Saturation field of competing exchange on a six-coordinated tetragonal net, J = (−1, 0.4, 1)

Spins 1/2 sit on an infinite six-coordinated tetragonal net. Its 3D cell has four sites (A1 to A4), and A4(0,0,−1) is A4 shifted by (0,0,−1) cells. Each cell's twelve bonds form three symmetry classes:
class 1, J₁ = −1: A1–A2, A1–A3, A2–A4(0,0,−1), A3–A4 (making chains)
class 2, J₂ = 0.4: A1–A4(0,−1,0), A1–A4(0,−1,−1), A2–A3(1,0,0), A2–A3(1,0,−1) (making chains)
class 3, J₃ = 1: A1–A1(0,0,1), A2–A2(0,0,1), A3–A3(0,0,1), A4–A4(0,0,1) (making chains)
H = Σ J Sᵢ·Sⱼ − h Σ Sᶻᵢ counts each bond once, with ħ = 1. Bound h*, the least h at which the fully polarized state is a ground state.

Bounds are rounded outwards (lower ones down, upper ones up), and a tiny safety margin can shift even round values. Gaps come from the printed bounds.

Let p₁, p₂, p₃ average the singlet projector Π = 1/4 − S·S by class, and n average ν = 1/2 − Sᶻ. A cell's energy exceeds the polarized state's by 4p₁ − 1.6 p₂ − 4p₃ + 4hn. Since 0 ≤ Πᵢⱼ ≤ νᵢ + νⱼ, and the antiferromagnetic couplings sum to 2.8 at A1, h* ≤ 2.8.

Give a magnon, or one flipped spin, the amplitudes u = 2, 0, 3, 2 on A1, A2, A3, A4, changing sign with each step along the third axis. A bond's Π is then (Δu)²/2, and by class Σ(Δu)² is 2 × 1² + 2 × 2² = 10, 2 × 3² + 4² = 34 and 2 × 4² + 6² = 68. So h* ≥ (−10 + 0.4 × 34 + 68)/(2 × 17) = 179/85 > 2.105.

This optimized state lies below the polarized one for h under its entry, by interval arithmetic.
state | h* ≥
one magnon, with Bloch phases (180°, 180°, 159°) per cell | 2.175
A search for compact bound states of two, three or four magnons found none that beats one magnon.

Spread the coefficients of 4p₁ − 1.6 p₂ − 4p₃ + 4hn over a cluster to make an operator W, perhaps with added terms whose weights cancel over equivalent places. If W ≥ 0, then summing its symmetry copies shows that no state lies below the polarized one, so h* ≤ h. Here are two of 24 clusters tried with tuned weights, each the best trade-off of bound and simplicity in its size range:
I, A1 with four of its six neighbours and two further sites: A1, A4(0,−1,0), A4(0,−1,−1), A2, A3, A4, A4(0,0,−1)
II, a pentagon with four of its 17 neighbours: A1, A2, A2(0,0,1), A4, A3, A1(0,0,1), A4(0,0,−1), A1(0,1,0), A4(0,−1,0)
The table has the best h at which a search by Newton's method certified each, to 0.001, with the number of free weights in brackets.
cluster | sites | equal weights | tuned weights | added pair terms | added three-site terms | gap relative to 2.175 | seconds
I | 7 | 4.201 | 2.250 (5) | 2.227 (11) | 2.188 (19) | 0.60% | 2
II | 9 | 3.078 | 2.176 (8) | 2.176 (24) | 2.176 (82) | 0.046% | 1

At h = 2.18, number the sites of II from 1 to 9 and share out these weights evenly:
Π, class 1, total 4: 1.75 over 1–2, 3–4; 2 over 1–5, 4–5; 0.25 over 2–7, 3–6
Π, class 2, total −1.6: −0.8 over 1–9, 4–8; −0.8 over 6–9, 7–8
Π, class 3, total −4: −2.66 over 1–6, 4–7; −1.34 over 2–3
ν, total 8.72: 2.62 over 1, 4; 2.36 over 2, 3; −0.23 over 5; 3.02 over 6, 7; 0.95 over 8, 9
With 1 to 6 flipped spins, W's lowest levels are 0.0016, 0.0063, 0.019, 0.033, 0.52, 1.0, and no other sector of flipped spins goes below the least of them. Interval Cholesky factorization proves W ≥ 0.0016 outside the polarized state, where it vanishes, so h* ≤ 2.18. The table's 2.176 comes from a separate certificate at that h, with the weights tuned to seven decimals.

The best upper bound is the table's entry for II with tuned weights, whose certificate isn't printed. So 2.175 ≤ h* ≤ 2.176. The two sides are only 0.001 apart.